Delsarte–Yudin bounds for 21 pure states on ℂP³ with the double-Gaussian potential exp(−2.5r²) − 0.25 exp(−0.625r²)

N = 21 pure states of a system with 4 levels act as classical particles. Unit vectors x and y have the distance r = √(1 − |⟨x,y⟩|²). The energy E sums exp(−2.5r²) − 0.25 exp(−0.625r²) over all 210 pairs, and E₀ is its minimum. Particles may coincide.

Bounds are rounded outwards (lower ones down, upper ones up). Gaps and the slack on the trial come from the printed bounds, and shares of the slack are rounded so that they add up.

Write exp(−2.5r²) − 0.25 exp(−0.625r²) as f(t), with t = |⟨x,y⟩|². The zonal polynomials of ℂP³ are P₁ = (4t − 1)/3, P₂ = (15t² − 10t + 1)/6, P₃ = (56t³ − 63t² + 18t − 1)/10, P₄ = (210t⁴ − 336t³ + 168t² − 28t + 1)/15, P₅ = (792t⁵ − 1650t⁴ + 1200t³ − 360t² + 40t − 1)/21, … By the addition theorem, each structure factor S_k = 1 + (2/21) Σ_pairs P_k(t) is a sum of squares. For h = Σ c_k P_k,
E = 220.5 c₀ − 10.5 h(1) + Σ_pairs (f − h) + 10.5 Σ_(k≥1) c_k S_k,
so E₀ ≥ 220.5 c₀ − 10.5 h(1) if h ≤ f and c₁, c₂, … ≥ 0. Numerically f = 0.0175 + 0.316 P₁ + 0.272 P₂ + 0.110 P₃ + 0.0286 P₄ + 0.00544 P₅ + 0.000811 P₆ + (9.90×10⁻⁵) P₇ + (1.02×10⁻⁵) P₈ + … No coefficient with 1 ≤ k ≤ 20 is below −10⁻⁵.

Linear programs find h, and interval arithmetic proves h ≤ f. The dual optimum (uncertified) gives a particle w partners at each contact point t, and its first negative S_k shows the least degree worth trying next.
degree | t (w) with w ≥ 0.01 | f(t) | lower bound | next S_k ≤ −0.002 (k ≤ 14) | seconds
1 | 0.213 (20) | −0.013 | −2.771 | S₂ = −0.49 | 0.03
2 | 0 (3.6), 0.259 (16.4) | −0.052, −0.0005 | −2.0367 | – | 0.03

The best of 300 descents has, numerically, 13 kinds of site, with t from 9×10⁻⁷ to 0.364. Its S_k start 9.3×10⁻⁵, 0.0077, 1.4, 1.2, 0.66, 1.2, 1.0, 0.94. Its verified energy gives −2.0367 ≤ E₀ ≤ −1.9814. Random positions average 3.683, so the correlation energy (the amount that the upper bound saves) is 5.664. Relative to the correlation energy, the gap is 14% at degree 1 and 0.98% at 2.

A short certificate is exactly
h = 0.01078 + 0.2616 P₁ + 0.1481 P₂,
with h ≤ f proved on 11 subintervals. It has h(1) = 0.42048 against f(1) = 0.75, so E₀ ≥ −2.0381. Its slack on the trial is 0.0567. From unrounded values, the S_k supply 21.6% of that, including S₂ (21.1%). The table shares out the rest, assigning the trial's pairs to the nearest local minimum of f − h.
t | P₁, P₂ | f | h | pairs | share of slack
0 | −0.333, 0.167 | −0.05173 | −0.05174 | 40 | 22.3%
0.259 | 0.012, −0.097 | −0.00048 | −0.00049 | 170 | 56.1%

The same h gives E₀ ≥ 0.00539N² − 0.21024N for every N.
N | lower | upper
19 | −2.0488 | −2.0230
20 | −2.04880 | −2.04647
21 | −2.0381 | −1.9814
22 | −2.0166 | −1.9459
23 | −1.9843 | −1.9058